LiHe₄¹⁰⁺ as a trigonal bipyramid: a lower bound from the local energy, built term by term

An electron moves around these fixed nuclei, with positions (x, y, z) in bohr:
  1: charge 3 at (0.39, 0, 0)
  2: charge 2 at (−0.48, 0.5, 0)
  3: charge 2 at (−0.48, −0.5, 0)
  4: charge 2 at (−0.19, 0, 0.82)
  5: charge 2 at (−0.19, 0, −0.82)
E is the ground-state energy. In atomic units, without the constant repulsion between the nuclei, H = −∇²/2 + V, where V is the sum over the nuclei of −(charge)/(distance from the nucleus). Write Δ for ∇².
A variational calculation with many Gaussians gives E ≈ −13.32 (computed). The task is to prove a lower bound without a basis set.

Terms that are alike share a coefficient, and are written as sums:
  Σ_A is over nucleus 1
  Σ_B is over nuclei 2 and 3
  Σ_C is over nuclei 4 and 5
  Σ_K is over the pairs (1, 2) and (1, 3), 1.0 apart
  Σ_L is over the pairs (1, 4) and (1, 5), 1.0 apart
  Σ_M is over the pair (2, 3), 1.0 apart
  Σ_N is over the pairs (2, 4), (2, 5), (3, 4) and (3, 5), 1.0 apart
  Σ_T is over the triple (1, 2, 3)
  Σ_U is over the triples (1, 2, 4), (1, 2, 5), (1, 3, 4) and (1, 3, 5)
Inside a sum, a, b and d are the electron's distances from the first, second and third nucleus. So |∇a| = 1 and Δa = 2/a, and c = ∇a·∇b is the cosine of the angle between the directions to the two nuclei. Also r² = x² + y² + z².

The local energy of φ = exp(−S) is
  W = Hφ/φ = V + ΔS/2 − |∇S|²/2.
For any state ψ, integration by parts gives ⟨ψ|H − W|ψ⟩ = ∫|∇ψ − ψ∇φ/φ|²/2 ≥ 0, so E ≥ inf W (Barta's inequality). Here S must be finite inside the region. It may have cusps, but no kink across a surface, which would add a delta function to W. W is concave in the coefficients of S, so optimizing them is a convex problem with one constraint for each configuration, and only a few constraints are active. Adding a multiple of f to S changes W at the rate Δf/2 − ∇S·∇f. It can raise the best bound by at most its coefficient times the sum of these rates, weighted by the active constraints' Lagrange multipliers. Limits are for ε → 0⁺. Where W diverges, the constraint is that its leading coefficient is not negative, and the rates are those of that coefficient. The rates use the printed coefficients. Multipliers and optimized values are only computed. The multipliers add up to 1, apart from those where W diverges, and negligible ones are left out. “Proved” means that W ≥ the bound was verified for all configurations by interval arithmetic on boxes, with 1/r as a coordinate far away, and with each pole bounded through its coefficient. Proved bounds are rounded down, and the gaps and their percentages come from the bounds and E as printed.

Start with S = α Σ_A(a) + β Σ_B(a) + γ Σ_C(a), a product of orbitals on all the nuclei. W's poles at the nuclei must not be negative, so α ≥ 3, β ≥ 2 and γ ≥ 2. But far away all the ∇a are parallel, so |∇S|² tends to at least 121, and the best bound is only −121/2. S needs each cusp only near its own nucleus.

Each new term comes from a scan of simple ones, with additive constants sized from the variational calculation. Every candidate in turn is added, with all the coefficients roughly optimized, and one is picked by how close its bound comes to the computed E, with a penalty for a long formula. The other candidates shown are sampled afterwards, favouring those that gain, but leaving out any that beat it or nearly tie. Pairs of the candidates shown are tried too, though some may be skipped. A pair is kept only if it looks clearly better than those tried that include the term picked and have no tiny coefficient. The search also tries dropping a term that it added earlier. These tries are reported only when they are adopted.

Round 1. About 310 candidates are tried for a term δf, including these:
  f = Σ_U(abd/(a + b + d)³).
  f = ln(Σ_A(exp(−4a)) + Σ_B(exp(−4a)) + 0.7 Σ_C(exp(−4a))).
  f = ln(Σ_A(exp(−4a)) + Σ_B(exp(−4a)) + 1.5 Σ_C(exp(−4a))).
  f = Σ_L(b/(0.5 + a)), Δf = Σ_L(2/(b(0.5 + a)) − 2b/(a(0.5 + a)²) − 2c/(0.5 + a)² + 2b/(0.5 + a)³).
  f = ln(2 Σ_A(exp(−1.5a)) + Σ_B(exp(−1.5a)) + Σ_C(exp(−1.5a))).
  f = Σ_N((a − b)²/(a + b)²), Δf = Σ_N(4(a − b)/(a(a + b)²) − 4(a − b)/(b(a + b)²) + 4(1 − c)/(a + b)² − 4(a − b)²/(a(a + b)³) − 4(a − b)²/(b(a + b)³) + 12(1 + c)(a − b)²/(a + b)⁴).
  f = √(0.5 + r²), Δf = 3/√(0.5 + r²) − r²/((0.5 + r²)√(0.5 + r²)).
With all the coefficients optimized again:
  f | best δ | bound
  Σ_U(abd/(a + b + d)³) | 8.8 | −16.9
  ln(Σ_A(exp(−4a)) + Σ_B(exp(−4a)) + 0.7 Σ_C(exp(−4a))) | −0.55 | −14.5
  ln(Σ_A(exp(−4a)) + Σ_B(exp(−4a)) + 1.5 Σ_C(exp(−4a))) | −0.52 | −14.5
  Σ_L(b/(0.5 + a)) | −1.9 | −37.3
  ln(2 Σ_A(exp(−1.5a)) + Σ_B(exp(−1.5a)) + Σ_C(exp(−1.5a))) | −3.0 | −13.8
  Σ_N((a − b)²/(a + b)²) | −0.58 | −19.9
  √(0.5 + r²) | −10 | −17.0
Keep ln(2 Σ_A(exp(−1.5a)) + Σ_B(exp(−1.5a)) + Σ_C(exp(−1.5a))), so that S = α Σ_A(a) + β Σ_B(a) + γ Σ_C(a) + δ ln(2 Σ_A(exp(−1.5a)) + Σ_B(exp(−1.5a)) + Σ_C(exp(−1.5a))).
With δ = −3, γ = −0.27, β = 0.03 and α = 0.17, E ≥ −13.81 is proved, which leaves a gap of 0.49 to the computed E.

Round 2. About 300 candidates are tried for a term ηf, including these:
  f = x/√(0.05 + r²), Δf = 3r²x/((0.05 + r²)²√(0.05 + r²)) − 5x/((0.05 + r²)√(0.05 + r²)).
  f = Σ_M((a − b)²), Δf = Σ_M(12 − 4a/b − 4b/a − 4c).
  f = Σ_K((a − b)²/(a + b)²), Δf = Σ_K(4(a − b)/(a(a + b)²) − 4(a − b)/(b(a + b)²) + 4(1 − c)/(a + b)² − 4(a − b)²/(a(a + b)³) − 4(a − b)²/(b(a + b)³) + 12(1 + c)(a − b)²/(a + b)⁴).
  f = Σ_U(abd/(a + b + d)²).
  f = Σ_T(abd/(a + b + d)³).
With all the coefficients optimized again:
  f | best η | bound
  x/√(0.05 + r²) | 0.013 | −13.76
  Σ_M((a − b)²) | 0.024 | −13.78
  Σ_K((a − b)²/(a + b)²) | 0.049 | −13.67
  Σ_U(abd/(a + b + d)²) | −0.78 | −13.67
  Σ_T(abd/(a + b + d)³) | −2.2 | −13.65
Keep Σ_T(abd/(a + b + d)³), so that S = α Σ_A(a) + β Σ_B(a) + γ Σ_C(a) + δ ln(2 Σ_A(exp(−1.5a)) + Σ_B(exp(−1.5a)) + Σ_C(exp(−1.5a))) + η Σ_T(abd/(a + b + d)³).
With η = −2, δ = −3.11, γ = −0.35, β = 0.04 and α = 0.15, E ≥ −13.66 is proved, which leaves a gap of 0.34.
At the optimum, the active constraints are:
  (1) (0.42, 0.24, 0.21), 0.32 from nucleus 1: multiplier 0.7
  (2) (−0.25, 0, 0.3), 0.52 from nucleus 4: multiplier 0.3
  (3) (ε − 0.48, 0.5, 0), on nucleus 2: εW → β − 0.711δ + 0.125η − 2 (to three digits), multiplier 0.54

Round 3. About 300 candidates are tried for a term ζf, including these:
  f = Σ_K(a/(a + b)), Δf = Σ_K(2/(a(a + b)) − 2(2 + c)/(a + b)² − 2a/(b(a + b)²) + 4a(1 + c)/(a + b)³).
  f = z²/√(0.5 + r²), Δf = −7z²/((0.5 + r²)√(0.5 + r²)) + 3r²z²/((0.5 + r²)²√(0.5 + r²)) + 2/√(0.5 + r²).
  f = Σ_K(ln(a + b)), Δf = Σ_K(2/(a(a + b)) + 2/(b(a + b)) − 2(1 + c)/(a + b)²).
  f = Σ_N(1/(a² + b²)), Δf = Σ_N(−12/(a² + b²)² + 8a²/(a² + b²)³ + 8b²/(a² + b²)³ + 16abc/(a² + b²)³).
One more from the sample is left out, because its weighted sum of rates is unreliable.
With all the coefficients optimized again:
  f | rates at (1), (2), (3) | weighted sum | best ζ | bound
  Σ_K(a/(a + b)) | −0.46, −1.0, −1.0 | −1.2 | −0.053 | −13.60
  z²/√(0.5 + r²) | 0.13, 0.061, 0 | 0.11 | no gain (meaning under about 1% of what is left to gain)
  Σ_K(ln(a + b)) | −2.6, 1.4, 1.0 | −0.86 | −0.093 | −13.57
  Σ_N(1/(a² + b²)) | 5.4, −20, 0 | −2.2 | −0.0029 | −13.65
Keep Σ_K(ln(a + b)), so that S = α Σ_A(a) + β Σ_B(a) + γ Σ_C(a) + δ ln(2 Σ_A(exp(−1.5a)) + Σ_B(exp(−1.5a)) + Σ_C(exp(−1.5a))) + η Σ_T(abd/(a + b + d)³) + ζ Σ_K(ln(a + b)).
With ζ = −0.09, η = −2.4, δ = −3.2, γ = −0.4, β = 0.12 and α = 0.25, E ≥ −13.58 is proved, which leaves a gap of 0.26.
At the optimum, the active constraints are:
  (1) (0.49, 0.32, 0.19), 0.39 from nucleus 1: multiplier 0.51
  (2) (−0.16, 0, 0.28), 0.54 from nucleus 4: multiplier 0.26
  (3) (0.21, 0, 0), 0.18 from nucleus 1: multiplier 0.15
  (4) (−0.74, 0.67, 0), 0.31 from nucleus 2: multiplier 0.04
  (5) (−0.24, 0, 0.93), 0.12 from nucleus 4: multiplier 0.04
  (6) (ε − 0.48, 0.5, 0), on nucleus 2: εW → β − 0.711δ + 0.125η + 0.997ζ − 2 (to three digits), multiplier 0.36

Round 4. About 290 candidates are tried for a term κf, including these:
  f = ln(Σ_A(exp(−3a)) + 5 Σ_B(exp(−3a)) + Σ_C(exp(−3a))).
  f = Σ_B(1/(0.5 + a²)), Δf = Σ_B(8a²/(0.5 + a²)³ − 6/(0.5 + a²)²).
  f = Σ_U(abd/(a + b + d)²).
  f = ln(Σ_A(exp(−4a)) + 5 Σ_B(exp(−4a)) + Σ_C(exp(−4a))).
One more from the sample is left out, because its weighted sum of rates is unreliable.
With all the coefficients optimized again:
  f | rates at (1), (2), (3), (4), (5), (6) | weighted sum | best κ | bound
  ln(Σ_A(exp(−3a)) + 5 Σ_B(exp(−3a)) + Σ_C(exp(−3a))) | 4.7, −0.79, −4.5, 2.8, −4.9, −2.8 | 0.42 | 0.12 | −13.530
  Σ_B(1/(0.5 + a²)) | 3.1, −2.4, −4.0, 2.3, 4.4, 0 | 0.63 | 0.049 | −13.556
  Σ_U(abd/(a + b + d)²) | −0.89, −0.16, 1.6, −1.0, 0.79, 0.50 | −0.084 | −0.19 | −13.561
  ln(Σ_A(exp(−4a)) + 5 Σ_B(exp(−4a)) + Σ_C(exp(−4a))) | 6.5, 0.61, −5.3, 3.3, −12, −3.9 | 0.93 | 0.054 | −13.527
Keep ln(Σ_A(exp(−4a)) + 5 Σ_B(exp(−4a)) + Σ_C(exp(−4a))), so that S = α Σ_A(a) + β Σ_B(a) + γ Σ_C(a) + δ ln(2 Σ_A(exp(−1.5a)) + Σ_B(exp(−1.5a)) + Σ_C(exp(−1.5a))) + η Σ_T(abd/(a + b + d)³) + ζ Σ_K(ln(a + b)) + κ ln(Σ_A(exp(−4a)) + 5 Σ_B(exp(−4a)) + Σ_C(exp(−4a))).
With κ = 0.05, ζ = −0.1, η = −3, δ = −3.56, γ = −0.513, β = 0.14 and α = 0.12, E ≥ −13.54 is proved, which leaves a gap of 0.22.

So far, S = 0.12 Σ_A(a) + 0.14 Σ_B(a) − 0.513 Σ_C(a) − 3.56 ln(2 Σ_A(exp(−1.5a)) + Σ_B(exp(−1.5a)) + Σ_C(exp(−1.5a))) − 3 Σ_T(abd/(a + b + d)³) − 0.1 Σ_K(ln(a + b)) + 0.05 ln(Σ_A(exp(−4a)) + 5 Σ_B(exp(−4a)) + Σ_C(exp(−4a)))
gives E ≥ −13.54. The gap is 1.7% of the binding energy, −E.

The search went further. Those steps are left out, as each gained little or was not proved, but they did lead to a better bound. The best one proved is E ≥ −13.51, which leaves a gap of 0.19, and comes from
  S = 0.145 Σ_A(a) + 0.157 Σ_B(a) − 0.39 Σ_C(a) − 3.16 ln(2 Σ_A(exp(−1.5a)) + Σ_B(exp(−1.5a)) + Σ_C(exp(−1.5a))) − 2.4 Σ_T(abd/(a + b + d)³) − 0.1 Σ_K(ln(a + b)) + 0.03 ln(Σ_A(exp(−4a)) + 5 Σ_B(exp(−4a)) + Σ_C(exp(−4a))) − 0.05 ln(30 Σ_A(exp(−4a)) + Σ_B(exp(−4a)) + Σ_C(exp(−4a))).